Is there a bond in the 8kπ state of OH⁸⁺?

An electron in ℝ³ has H = −½Δ − 8/r_A − 1/r_B in atomic units, with A and B fixed R apart. In ξ = (r_A+r_B)/R and η = (r_B−r_A)/R, the level that becomes 8k in the united atom, 8kπ, has axial angular momentum m = 1, no node in ξ and 6 nodes in η. With its energy E(R), does W = E + 8/R have a well, or dip under its limit at infinite R?

Bounds are rounded outwards (lower ones down, upper ones up), with distances after "good to" rounded up. The percentage and the limit on t come from the printed numbers, and are rounded down.

The levels 2pπ, 3dπ, … differ only in η nodes and never cross. At large R the first 6 go to A's n = 2 to 7, so 8kπ ends at −1/2 on A, with n = 8 and parabolic numbers n₁ = 0, n₂ = 6. There W ≈ −1/2 + 7/R − 9/R² − 153/(2R³) (uncertified), which repels at long range through the charges 1 and 7 of the fragments.

With E = −2p²/R², 2r_Ar_B(H−E) is the sum of X = −∂(ξ²−1)∂ + 1/(ξ²−1) + p²(ξ²−1) − 9Rξ on ξ > 1 and Y = −∂(1−η²)∂ + 1/(1−η²) + p²(1−η²) − 7Rη on |η| < 1. X's lowest eigenvalue α and Y's seventh β grow with p and cancel at the level, so 8kπ lies above a trial energy exactly when α + β > 0 there. On Laguerre and Legendre series, X and Y are diagonal plus a sum of squares. Dropping the squares beyond a cut gives exact floors under α and β, and zeroing the coefficients beyond it gives ceilings. At R = 15, cuts at N Laguerre and L Legendre terms give:
N | L | W ≥ | W ≤ | above −1/2?
2 | 8 | −1.785 | 0.069 | undecided
2 | 10 | −0.788 | −0.043 | undecided
2 | 12 | −0.478 | −0.098 | yes
3 | 14 | −0.151 | −0.124 | yes
3 | 16 | −0.136 | −0.130 | yes
4 | 18 | −0.132 | −0.131 | yes

By the virial theorem the product RE falls as R grows, with slope −⟨−½Δ⟩. So a floor under E at R keeps W ≥ −1/2 inwards as far as (RE + 8)/(−1/2). From R = 80:
E(80) ≥ −0.515, so RW ≥ 80×(−0.515) + 8 = −33.2, good to 67.
E(67) ≥ −0.518, so RW ≥ 67×(−0.518) + 8 = −26.706, good to 54.
E(54) ≥ −0.523, so RW ≥ 54×(−0.523) + 8 = −20.242, good to 41.
E(41) ≥ −0.532, so RW ≥ 41×(−0.532) + 8 = −13.812, good to 28.
E(28) ≥ −0.553, so RW ≥ 28×(−0.553) + 8 = −7.484, good to 15.
E(15) ≥ −0.665, so RW ≥ 15×(−0.665) + 8 = −1.975, good to 4.
E(4) ≥ −0.646, so RW ≥ 4×(−0.646) + 8 = 5.416, which isn't negative.
These 7 steps (0.1 s) prove W ≥ −1/2 for all R ≤ 80. They exclude neither a well above −1/2 nor one beyond 80. The 7/R alone would allow steps of 7/(1/2) ≈ 14; the first is 13, and the shortest but the last 11.

At R = 15, E ≤ −0.6647 lies at least 0.164 under −1/2, which is at least 30.7% of the repulsion 8/15. Multiplying both charges by t and dividing R by t multiplies E by t² and the repulsion by t³, so 8kπ would dip under its limit for t < 0.307.